Relaxation rate of a birth–death process with saturable gain

A count n = 0, 1, 2, … rises by one at rate b(n) = 0.5n + 4(n + 1)/(n + 3) (division + saturable gain) and falls by one at rate d(n) = 0.05n(n − 1)(n − 2) + 6 min(n, 1) (three-body loss + service). Bound the generator's gap Δ, with no cut-off on n.

Bounds are rounded outwards (lower ones down, upper ones up), and the constant B in Hardy's inequality is rounded up. Percentages come from the printed bounds.

For any observable f, the differences f(n+1) − f(n) decay under a tridiagonal matrix whose row n is −d(n), a(n) = b(n) + d(n+1), −b(n+1). Constants drop out, so its lowest level is Δ. A positive trial vector with successive ratios v(n) gives Chen's Barta-type bound Δ ≥ inf κ(n), κ = a(n) − d(n)/v(n−1) − b(n+1)v(n).
With v = 1, κ = (3n⁴ + 18n³ + 5n² − 106n − 280)/[20(n + 3)(n + 4)] for n ≥ 1, and runs 29/6, −0.9, −7/15, 22/105, 81/70, 43/18, …. Its least value is at n = 1, and gives no bound.
With v = 4/3, κ = (3n⁵ + 48n⁴ + 155n³ − 286n² − 1040n − 1440)/[240(n + 3)(n + 4)] for n ≥ 1, and runs 4, −8/15, −16/45, 0.165, 1.12, 2.60, …. Its least value is at n = 1, and gives no bound.

From π(n+1)/π(n) = b(n)/d(n+1), the equilibrium π runs 0.7042, 0.1565, 0.0652, 0.0352, 0.0204, 0.0110, 0.0050, …, with median 0. Hardy's inequality gives Δ ≥ 1/(4B), where B is the largest product of a tail's probability and the resistance Σ1/(πb) between it and the median. From the unrounded π, the largest is 0.0741 × 8.13 for n ≥ 3. So Δ ≥ 1/(4 × 0.603) ≥ 0.414.

To force κ ≥ x, take p(n) = b(n+1)v(n) from the pivots p(n) = a(n) − x − b(n)d(n)/p(n−1):
n | b | d | a | p at x = 1.18, rounded down | at 1.19, up
0 | 4/3 | 0 | 22/3 | 6.153 | 6.144
1 | 2.5 | 6 | 8.5 | 4.882 | 4.869
2 | 3.4 | 6 | 9.7 | 4.341 | 4.321
3 | 25/6 | 6.3 | 341/30 | 4.139 | 4.102
4 | 34/7 | 7.2 | 97/7 | 4.227 | 4.142
5 | 5.5 | 9 | 17.5 | 4.609 | 4.36
6 | 55/9 | 12 | 407/18 | 5.52 | 4.602
7 | 6.7 | 16.5 | 29.5 | 8.292 | 4.288
8 | 80/11 | 22.8 | 2116/55 | – | −1.387
As p(7) ≥ b(8), continue with v = 1. Then κ(8 + j) − 1.18 ≥ (15j⁴ + 570j³ + 7827j² + 45156j + 87904)/[100(j + 11)(j + 12)] ≥ 0, so Δ ≥ 1.18. The pivot −1.387 shows that a finite block has a level at or below 1.19, so Δ ≤ 1.19.

The same two tests, with x optimized:
pivots kept | tail v | Δ ≥ | Δ ≤ | width over the best upper bound | seconds
2 | 6/5 | none | 4.01 | – | 0.08
3 | 8/7 | 0.303 | 2.54 | 188% | 0.08
5 | 1 | 1.01 | 1.46 | 38% | 0.09
7 | 1 | 1.166 | 1.219 | 4.5% | 0.09
9 | 1 | 1.18696 | 1.1892 | 0.19% | 0.08
10 | 1 | 1.18759 | 1.18793 | 0.029% | 0.08
12 | 1 | 1.18769 | 1.18770 | <0.001% | 0.09

So 1.18769 ≤ Δ ≤ 1.18770, a width of under 0.001% of the upper bound. Hardy reaches 35% of that bound. The test function n has ⟨b⟩/Var n ≈ 1.906/1.322, about 1.21 times that bound (uncertified).